How many s, p and d electrons does Cu²⁴⁺ have?

Cu²⁴⁺ (boron-like copper) has 5 electrons and a fixed nucleus, with H = Σᵢ(−½∇ᵢ² − 29/rᵢ) + W (continuum, nonrelativistic, atomic units), where W sums 1/rᵢⱼ over 10 pairs. Let n count the electrons with orbital angular momentum l. Bound ⟨n⟩ in an exact ground state, of energy E.

Bounds are rounded outwards (lower ones down, upper ones up). The gap and percentages come from the printed numbers.

The Hartree–Fock determinant 1s² 2s² 2p ²P° gives E ≤ −1090.3. So for any number t, a lower bound L on H + tn gives, in the ground state, t⟨n⟩ ≥ L − E ≥ L + 1090.3. Smearing the 5 electrons to Gaussians of width s lowers their repulsion, and their difference from a screening charge (charges q shaped like exp(−r²/a²)) has a positive Coulomb energy. Dropping that square gives Onsager's inequality W ≥ Σᵢu(rᵢ) − D, with u(r) = maxₛ[Σq erf(r/√(a² + s²))/r − 1/(√(2π)s)] and D = ΣΣqq′/√(π(a² + a′²)). That leaves independent electrons, whose lowest levels we add up. At t = 0, (q, a) = (1.43, 0.052), (1.36, 0.12), (2.18, 0.24) gives D ≤ 73.31 (the unrounded sum of self-energies near 15.7, 6.15, 7.90 and cross terms near 16.8, 14.3, 12.5). At a few radii, with one term for each Gaussian and the smeared electron's self-energy last, adding the terms as rounded:

r | best s | u(r) | screened charge 29 − ru
0.05 | 0.048 | 19.5 + 11.3 + 9.9 − 8.3 = 32.4 | 27.4
0.1 | 0.071 | 12.8 + 9.4 + 9.3 − 5.6 = 25.9 | 26.4
0.2 | 0.12 | 6.9 + 6.2 + 7.7 − 3.3 = 17.5 | 25.5
0.5 | 0.29 | 2.81 + 2.65 + 4.10 − 1.38 = 8.18 | 24.9

Lower bounds on the filled levels of −½∇² − 29/r + u are 1s² −388.43, 2s² −87.15, 2p −85.00, so E ≥ −1036.16 − 73.31 ≥ −1109.5. That gap, 19.2 or 1.8% of the upper bound's size, gets divided by t, so t can't be small, while a large t distorts the atom.

The term tn shifts every level of one l by t, so t > 0 bounds the count from below and t < 0 from above. Each time the screening is refitted and the levels are refilled. An l that the determinant leaves empty is only lowered. The table has the best t of a round series, and, if that gives information, a smaller and a larger one.

l | t | L | count
s | 150 | −805.0 | ≥ 1.90
s | 300 | −505.0 | ≥ 1.95
s | 700 | −490.4 | ≥ 0.85
s | −20 | −1189.5 | ≤ 4.96
s | −50 | −1310.6 | ≤ 4.41
s | −100 | −1560.6 | ≤ 4.71
p | 20 | −1089.5 | ≥ 0.04
p | 50 | −1060.6 | ≥ 0.59
p | 100 | −1060.6 | ≥ 0.29
p | −150 | −1555.0 | ≤ 3.10
p | −300 | −2005.0 | ≤ 3.05
p | −700 | −3990.4 | ≤ 4.15
d | −20 | −1109.5 | ≤ 0.96
d | −50 | −1109.5 | ≤ 0.39
d | −100 | −1252.1 | ≤ 1.62

With the s levels raised by 300, (q, a) = (1.28, 0.052), (1.79, 0.11), (1.9, 0.23) gives D ≤ 78.40 and, per electron, the lower bounds 1s² −86.88, 2p³ −84.28, so H + tn ≥ −426.60 − 78.40 ≥ −505.0. Compared with t = 0, the filling has 2 more in 2p, with 2 fewer in 2s. Hence the s count is ≥ (−505.0 + 1090.3)/300 ≥ 1.95.

With the p levels raised by 50, (q, a) = (1.68, 0.057), (1.78, 0.17), (1.52, 0.45) gives D ≤ 60.76 and, per electron, the lower bounds 1s² −392.18, 2s² −88.98, 3s −37.51, so H + tn ≥ −999.83 − 60.76 ≥ −1060.6. Compared with t = 0, the filling has 1 more in 3s, with 1 fewer in 2p. Hence the p count is ≥ (−1060.6 + 1090.3)/50 ≥ 0.59.

With the d levels lowered by 50, (q, a) = (1.33, 0.052), (1.33, 0.11), (2.3, 0.25) gives D ≤ 70.99 and, per electron, the lower bounds 1s² −389.14, 2s² −87.44, 2p −85.35, so H + tn ≥ −1038.51 − 70.99 ≥ −1109.5. The filling is that of t = 0. Hence the d count is ≤ (−1109.5 + 1090.3)/(−50) ≤ 0.39.

Taking the best rows, and that each count lies between 0 and 5:

l | determinant | certified
s | 2 + 2 | 1.95 to 4.41
p | 1 | 0.59 to 3.05
d | 0 | 0.00 to 0.39

The lower bounds account for 2.54 of the 5 electrons, or 51%. The table shows a positive mean count for s and p, and leaves that open for d.